Electron capture from B⁴⁺ (n = 4) into O⁷⁺ (n = 6)

An electron in ℝ³ has H = −½Δ − 8/r_A − 5/r_B in atomic units, with A and B fixed R apart. In ξ = (r_A+r_B)/R and η = (r_B−r_A)/R, the level 7hπ of OB¹²⁺ has axial angular momentum m = 1, one node in ξ and 4 nodes in η, and 8iπ has one more in η (the names are those of the united atom). How close do their energies E come for 18 ≤ R ≤ 30?

Bounds are rounded outwards (lower ones down, upper ones up). Percentages and the tables' bounds on the gap come from the printed numbers.

A's n = 6 parabolic state with n₁ = 1, n₂ = 3 has E ≈ −8/9 − 5/R − 45/(4R²) + 495/(32R³), and B's n = 4 state with n₂ = 1 has E ≈ −25/32 − 8/R + 192/(5R³). To order 1/R these uncertified curves meet at 3/(31/288) = 27.9, and with all their terms at 22.9. Their combinations have 3 + 1 = 4 or 5 nodes in η.

With E = −2p²/R², 2r_Ar_B(H−E) is the sum of X = −∂(ξ²−1)∂ + 1/(ξ²−1) + p²(ξ²−1) − 13Rξ on ξ > 1 and Y = −∂(1−η²)∂ + 1/(1−η²) + p²(1−η²) − 3Rη on |η| < 1. Both levels use X's second eigenvalue α, with Y's fifth or sixth β. Those never coincide, so 7hπ and 8iπ can't cross. As α + β grows with p and vanishes at a level, the level is above a trial energy exactly when α + β > 0 there. On Laguerre and Legendre series, X and Y are diagonal plus a sum of squares. Dropping the squares beyond a cut gives exact floors under α and β, and zeroing the coefficients beyond it gives ceilings.
At R = 23.17265 and p = 17.379485, 7hπ has α ≤ −190.74096 and β ≤ 190.74081, so α + β ≤ −0.00015, and 8iπ has α ≥ −190.74097 and β ≥ 190.74105, so α + β ≥ 0.00008. In Y, 302.0(1−η²) − 69.52η crests at η = −0.12 with the value 306.0, 115.3 above 7hπ's β ≈ 190.7, so the electron has to tunnel from B to A.

At 23.17265, cuts at N Laguerre and L Legendre terms give:
N | L | 7hπ | 8iπ | apart by at least | time
3 | 15 | [−1.212, −1.123] | [−1.141, −1.093] | overlap | 20 ms
3 | 17 | [−1.168, −1.124] | [−1.139, −1.118] | overlap | 20 ms
4 | 19 | [−1.1285, −1.1249] | [−1.1252, −1.1243] | overlap | 20 ms
4 | 21 | [−1.12531, −1.12498] | [−1.12513, −1.12495] | overlap | 20 ms
5 | 24 | [−1.1250021, −1.1250004] | [−1.1250001, −1.1249989] | 0.0000003 | 20 ms
6 | 27 | [−1.12500057, −1.12500055] | [−1.12499915, −1.12499913] | 0.0000014 | 20 ms

From 18 to 30 the two trade places. The last column has each one's probability (uncertified) of being on B's side of the crest in Y's potential.
R | 7hπ | 8iπ | gap ≤ | on B
18 | [−1.224, −1.223] | [−1.201, −1.200] | 0.024 | >0.99, <0.01
23.172 | [−1.1250097, −1.1250096] | [−1.1250069, −1.1250068] | 2.9×10⁻⁶ | 0.93, 0.07
23.1724 | [−1.1250040, −1.1250039] | [−1.1250023, −1.1250022] | 1.8×10⁻⁶ | 0.76, 0.24
23.17265 | [−1.125000558, −1.125000557] | [−1.124999139, −1.124999138] | 1.42×10⁻⁶ | 0.48, 0.52
23.1729 | [−1.1249975, −1.1249974] | [−1.1249958, −1.1249957] | 1.8×10⁻⁶ | 0.22, 0.78
23.1735 | [−1.1249906, −1.1249905] | [−1.1249872, −1.1249871] | 3.5×10⁻⁶ | 0.04, 0.96
30 | [−1.068, −1.067] | [−1.048, −1.047] | 0.021 | <0.01, >0.99

A table says nothing between its rows, but the product RE falls as R grows, by the virial theorem. So on a stretch [x, y] the gap is at least (y × 8iπ's floor at y − x × 7hπ's ceiling at x)/y. For instance,
on [29.44, 30], (29.44×1.071 − 30×1.048)/30 ≥ 0.00300;
on [28.93, 29.44], (28.93×1.074 − 29.44×1.053)/29.44 ≥ 0.00239;
on [28.46, 28.93], (28.46×1.078 − 28.93×1.057)/28.93 ≥ 0.00348;
on [23.172658, 23.172669], (23.172658×1.12500045 − 23.172669×1.1249989)/23.172669 ≥ 1.01×10⁻⁶;
on [23.172647, 23.172658], (23.172647×1.12500059 − 23.172658×1.12499904)/23.172658 ≥ 1.01×10⁻⁶;
on [23.172636, 23.172647], (23.172636×1.12500073 − 23.172647×1.12499918)/23.172647 ≥ 1.01×10⁻⁶;
on [18.35, 18.71], (18.35×1.215 − 18.71×1.188)/18.71 ≥ 0.00362;
on [18, 18.35], (18×1.223 − 18.35×1.195)/18.35 ≥ 0.00467.
301 stretches prove a gap of at least 9.00×10⁻⁷, 408 stretches (10 s) prove 1.30×10⁻⁶, and 702 stretches (19 s) prove 1.40×10⁻⁶. So the least gap is in [1.40×10⁻⁶, 1.42×10⁻⁶], which fixes it to 1.4%; its top end is 0.00018% of B⁴⁺'s n = 4 binding energy.

The slopes of the two series differ by 3/R² − 22.5/R³ − 68.8/R⁴ = 0.00353 at R = 23.2. With that, Landau–Zener theory (no bound) gives even odds of capture in one passage at the radial speed π(1.42×10⁻⁶)²/(2 ln 2 × 0.00353) = 1.3×10⁻⁹.